Ground-state energy of a 4:1:2 mixture of parallel dipoles with Z = 2, 3 and 6 in 2 dimensions

Classical parallel dipoles of the species P, Q and R, with moments Z = 2, 3 and 6, fill a plane in the proportions 4:1:2. The pair energy is Z_i Z_j/r³. The dipoles are normal to the plane, and there is one per unit area on average. Bound E₀, the infimum of the energy per formula unit P₄QR₂ over all periodic arrangements, with any cell.

Bounds are rounded outwards (lower ones down, upper ones up). Gaps and other differences come from the printed bounds.

Write 1/r³ = (2/√π) ∫ √τ exp(−τr²) dτ. Each Gaussian is nonnegative and so is its transform, so it contributes at least the larger of 0 and ½[(529/7)π/τ − 97], from the mean density and ΣZ² = 97. They cross at τ = (529/679)π. Integrating gives Onsager's smearing bound, E₀ ≥ (4π/3) × 97 × (529/679)^(3/2) ≥ 279.4.

A crystal with the energy ε per particle at density 1 has ερ^(3/2) at density ρ. Coexisting crystals at equal pressure then have the mean energy ⟨ε^(2/5)⟩^(5/2), so the table gives ε^(2/5). It has the pure crystals and the best compounds tried (overall or for this composition), whose free parameters are tuned within a range.
formula | structure type | if unmixed | change | value, at most
P | triangular | – | – | 3.162470
Q | triangular | – | – | 4.374208
R | triangular | – | – | 7.615937
PR | checkerboard | 5.389204 | −0.014 | 5.374906
PR | alternating rows (b/a = 1.3) | 5.389204 | −0.012 | 5.377479
PQR | three-sublattice | 5.050872 | −0.0095 | 5.041346
PR₂ | double rows (b/a = 4.1) | 6.131448 | −0.010 | 6.121151
P₂R | double rows (b/a = 2.43) | 4.646959 | −0.020 | 4.626570
P₂R | centred honeycomb | 4.646959 | −0.020 | 4.627451
P₄R | squares in squares | 4.053163 | −0.019 | 4.034660
The lowest combination with the right composition is Q + 2 P₂R, with E ≤ 316.05. Here P₂R is c2mm with a = 1.578 and b/a = 2.429, P at (0, 0.306), R at (0, 0).

More generally, replace each pair energy by a smooth h_ij(r) that is no larger. If the matrix of Fourier transforms ĥ_ij(k) is positive semidefinite, the sum of h over all pairs and self-pairs is a sum of squares over k, so keeping k = 0 alone gives E₀ ≥ [Σ n_i n_j ĥ_ij(0)/7 − Σ n_i h_ii(0)]/2, where n = 4, 1, 2. A semidefinite program takes h_ij as a Gaussian-smoothed pair energy plus a polynomial in r² times a Gaussian, and interval arithmetic verifies it. Its dual is the relaxed optimum, a set of neighbour shells (uncertified, and counted only above 0.02 neighbours) that no crystal need have. The table has the nearest shell of the pairs with R. Gaps are relative to the size of the upper bound.
method | R around P | R around Q | R around R | lower bound | gap | seconds (per Gaussian width)
Gaussians | – | – | – | 279.4 | 12% | –
degree 3 | 3.53 at 1.15 | 1.81 at 1.24 | – | 312.60 | 1.1% | 0.4
degree 7 | 2.88 at 1.13 | 2.53 at 1.21 | 0.31 at 1.38 | 314.31 | 0.55% | 0.8
degree 15 | 2.83 at 1.12 | 2.65 at 1.20 | 0.26 at 1.37 | 314.41 | 0.52% | 1.4
degree 25 | 2.83 at 1.12 | 2.64 at 1.20 | 0.27 at 1.37 | 314.41 | 0.52% | 3.7
So 314.41 ≤ E₀ ≤ 316.05. For comparison, Q has 6 Q around Q at 1.05; P₂R has 2 P around P at 0.90, 2 R around P at 1.08 and 2 R around R at 1.58.

Do the species mix? For one species with Z = 1 at density 1, the same method proves an energy ε of at least 4.4463725 per particle. By scaling, a fully separated state, whatever its crystals, has E ≥ 7[Σ n (Z²ε)^(2/5)/7]^(5/2) ≥ 319.06, and the pure crystals above give E ≤ 319.07. The combination above is lower, so mixing saves between 3.01 and 4.66 per formula unit.